Onsager's bound for Hf³²⁺

In atomic units and in the continuum, 40 electrons around a fixed charge 72 have H = Σ (pᵢ²/2 − 72/rᵢ) + Σ 1/rᵢⱼ, with 780 pairs. Bound the lowest energy E.

Final and intermediate bounds are rounded outwards (lower ones down, upper ones up), with their coefficients rounded in the safe direction. Gaps and percentages come from the printed numbers.

1. Bare shells. The repulsion is positive and can be dropped. The levels −2592/n², with 2n² places each, fill as 2, 8, 18, 12, so E ≥ −2592·(2 + 8/4 + 18/9 + 12/16) = −17496.

2. Screened shells. Let v = δ/(e^(δr) − 1). Lowering the centrifugal 1/r² to v² + δv makes −72v solvable (Eckart), with levels −(72/n − nδ/2)²/2 for all ℓ < n. Once n²δ ≥ 144 a level counts as 0, which is higher. Their filled sum is at least
S = −(72 − δ/2)² − 4(36 − δ)² − 9(24 − 3δ/2)² = −15552 + 1008δ − 49δ²/2, if δ ≥ 9, which unbinds n = 4 and leaves 12 of the 40 at zero energy.
A cloud with potential Q(1/r − v) turns p²/2 − 72/r into Q/72 of the screened operator plus 1 − Q/72 of the bare one, and each is filled separately.

3. One kernel for everything. The kernel w = 1/r − v has a positive Fourier transform (Mathieu's inequality), and w(0) = δ/2. So the w-energy of 40 unit charges and a central −Q, self-energies included, isn't negative: Σ 1/rᵢⱼ ≥ QΣ w(rᵢ) − (40 + Q²)δ/4. Here and below, the rows show the best Q from a scan of integers, and a few others.
Q = 20: E ≥ (5/18)S − (13/18)·17496 − (40/4 + 400/4)δ ≥ −16956 + 170δ − 6.806δ², at least −15897 for δ = 12.
Q = 26: E ≥ (13/36)S − (23/36)·17496 − (40/4 + 676/4)δ ≥ −16794 + 185δ − 8.848δ², at least −15829 for δ = 10.
Q = 40: E ≥ (5/9)S − (4/9)·17496 − (40/4 + 1600/4)δ ≥ −16416 + 150δ − 13.62δ², at least −16170 for δ = 9.

4. Onsager's inequality. The kernel (1 − e^(−μr))/r < 1/r is positive definite, and completing its square about a potential u(r)/r with u(0) = 0 gives Σ 1/rᵢⱼ ≥ Σ u(rᵢ)/rᵢ − ½∫(u′² + u″²/μ²)dr − 20μ. For u = Q(1 − rv) the integral term is Q²(δ + δ³/(5μ²))(15 − π²)/36, and (15 − π²)/36 < 1/7. The best μ/δ is near (Q²/350)^(1/3).
Q = 20, μ = δ: E ≥ (5/18)S − (13/18)·17496 − (400/7 + 400/(35·1²) + 40·1/2)δ ≥ −16956 + 191.4δ − 6.806δ², at least −15611 for δ = 14.
Q = 30, μ = 1.4δ: E ≥ (5/12)S − (7/12)·17496 − (900/7 + 900/(35·1.4²) + 40·1.4/2)δ ≥ −16686 + 250.3δ − 10.21δ², at least −15153 for δ = 12.
Q = 40, μ = 1.7δ: E ≥ (5/9)S − (4/9)·17496 − (1600/7 + 1600/(35·1.7²) + 40·1.7/2)δ ≥ −16416 + 281.6δ − 13.62δ², at least −14962 for δ = 10.
Q = 45, μ = 1.8δ: E ≥ (5/8)S − (3/8)·17496 − (2025/7 + 2025/(35·1.8²) + 40·1.8/2)δ ≥ −16281 + 286.8δ − 15.32δ², at least −14939 for δ = 9.4.

5. A trial state. For this bound, take the filling 1s² 2p⁶ 2s² 3d¹⁰ 3s² 3p⁶ 4f¹², which needn't be the atom's own. Average over determinants and drop exchange. By Newton's theorem each pair repels by at most ⟨1/r⟩ of its later member, so each subshell sees a point charge Z* and can be hydrogenic. Within a nodeless one there is a further factor 1 − C(4n, 2n)/16ⁿ, at most 5/8 for 1s, 0.73 for 2p, 0.78 for 3d and 0.81 for 4f. Some combination of hydrogenic 2p and 3p is orthogonal to the 2p already chosen, and serves as 3p with energy at most −Z*²/18; likewise for 2s and 3s.
1s²: Z* = 72 − 5/16 = 71.6875, energy −2·71.6875²/2 ≤ −5139
2p⁶: Z* = 72 − 2 − 2.5·0.73 = 68.175, energy −6·68.175²/8 ≤ −3485
2s²: Z* = 72 − 8 − 0.5 = 63.5, energy −2·63.5²/8 ≤ −1008
3d¹⁰: Z* = 72 − 10 − 4.5·0.78 = 58.49, energy −10·58.49²/18 ≤ −1900
3s²: Z* = 72 − 20 − 0.5 = 51.5, energy −2·51.5²/18 ≤ −294
3p⁶: Z* = 72 − 22 − 2.5 = 47.5, energy −6·47.5²/18 ≤ −752
4f¹²: Z* = 72 − 28 − 5.5·0.81 = 39.545, energy −12·39.545²/32 ≤ −586
The sum gives E ≤ −13164.

Result: −14939 ≤ E ≤ −13164. Relative to the trial state's total binding, 13164, the gaps are 32.9% (no repulsion), 20.2% (Onsager, one kernel) and 13.5% (Onsager). Screening with Q = 45 closes 59.0% of the first gap.

Uncertified slack: at Q = 45 and δ = 9.4 the true one-particle levels are 1s² −2387.4, 2s² −464.0, 2p⁶ −459.5, 3s² −136.8, 3p⁶ −133.0, 3d¹⁰ −124.9, 4s² −50.4, 4p⁶ −47.9, 4d⁴ −42.8. They sum to about −11340, against (5/8)S − (3/8)·17496 ≈ −11712, so step 2 loses 372. A numerical mean field with exchange gives −13774, which is 610 below the trial bound. That leaves 793 of the gap 1775 to Onsager's step and that estimate's own error.

Second case. Onsager's bound for Fl⁷⁴⁺. 40 electrons around a fixed charge 114 have H = Σ (pᵢ²/2 − 114/rᵢ) + Σ 1/rᵢⱼ, with 780 pairs.

1. Bare shells. The levels −6498/n², with 2n² places each, fill as 2, 8, 18, 12, so E ≥ −6498·(2 + 8/4 + 18/9 + 12/16) = −87723/2 ≥ −43870.

2. Screened shells. Their filled sum is at least
S = −(114 − δ/2)² − 4(57 − δ)² − 9(38 − 3δ/2)² = −38988 + 1596δ − 49δ²/2, if δ ≥ 57/4, which unbinds n = 4 and leaves 12 of the 40 at zero energy.

3. Onsager's inequality. The kernel (1 − e^(−μr))/r < 1/r is positive definite, and completing its square about a potential u(r)/r with u(0) = 0 gives Σ 1/rᵢⱼ ≥ Σ u(rᵢ)/rᵢ − ½∫(u′² + u″²/μ²)dr − 20μ. The best μ/δ is near (Q²/350)^(1/3).
Q = 20, μ = δ: E ≥ (10/57)S − (47/57)·43870 − (400/7 + 400/(35·1²) + 40·1/2)δ ≥ −43020 + 191.4δ − 4.299δ², at least −40890 for δ = 22.
Q = 30, μ = 1.4δ: E ≥ (5/19)S − (14/19)·43870 − (900/7 + 900/(35·1.4²) + 40·1.4/2)δ ≥ −42590 + 250.3δ − 6.448δ², at least −40170 for δ = 19.
Q = 40, μ = 1.7δ: E ≥ (20/57)S − (37/57)·43870 − (1600/7 + 1600/(35·1.7²) + 40·1.7/2)δ ≥ −42160 + 281.6δ − 8.597δ², at least −39860 for δ = 16.
Q = 44, μ = 1.8δ: E ≥ (22/57)S − (35/57)·43870 − (1936/7 + 1936/(35·1.8²) + 40·1.8/2)δ ≥ −41990 + 286.3δ − 9.457δ², at least −39830 for δ = 15.

4. A trial state.
1s²: Z* = 114 − 5/16 = 113.6875, energy −2·113.6875²/2 ≤ −12924
2p⁶: Z* = 114 − 2 − 2.5·0.73 = 110.175, energy −6·110.175²/8 ≤ −9103
2s²: Z* = 114 − 8 − 0.5 = 105.5, energy −2·105.5²/8 ≤ −2782
3d¹⁰: Z* = 114 − 10 − 4.5·0.78 = 100.49, energy −10·100.49²/18 ≤ −5610
3s²: Z* = 114 − 20 − 0.5 = 93.5, energy −2·93.5²/18 ≤ −971
3p⁶: Z* = 114 − 22 − 2.5 = 89.5, energy −6·89.5²/18 ≤ −2670
4f¹²: Z* = 114 − 28 − 5.5·0.81 = 81.545, energy −12·81.545²/32 ≤ −2493
The sum is −36553, and rounding up, E ≤ −36550.

Result: −39830 ≤ E ≤ −36550. Relative to the trial state's total binding, 36550, the gaps are 20.0% (no repulsion) and 9.0% (Onsager). Screening with Q = 44 closes 55.2% of the first gap.

Uncertified slack: at Q = 44 and δ = 15 the true one-particle levels are 1s² −6179, 2s² −1338, 2p⁶ −1330, 3s² −485, 3p⁶ −479, 3d¹⁰ −467, 4s² −228, 4p⁶ −223, 4d⁴ −214. They sum to about −34178, against (22/57)S − (35/57)·43870 ≈ −34873, so step 2 loses 695. A numerical mean field with exchange gives −37713, which is 1163 below the trial bound. That leaves 1422 of the gap 3280 to Onsager's step and that estimate's own error.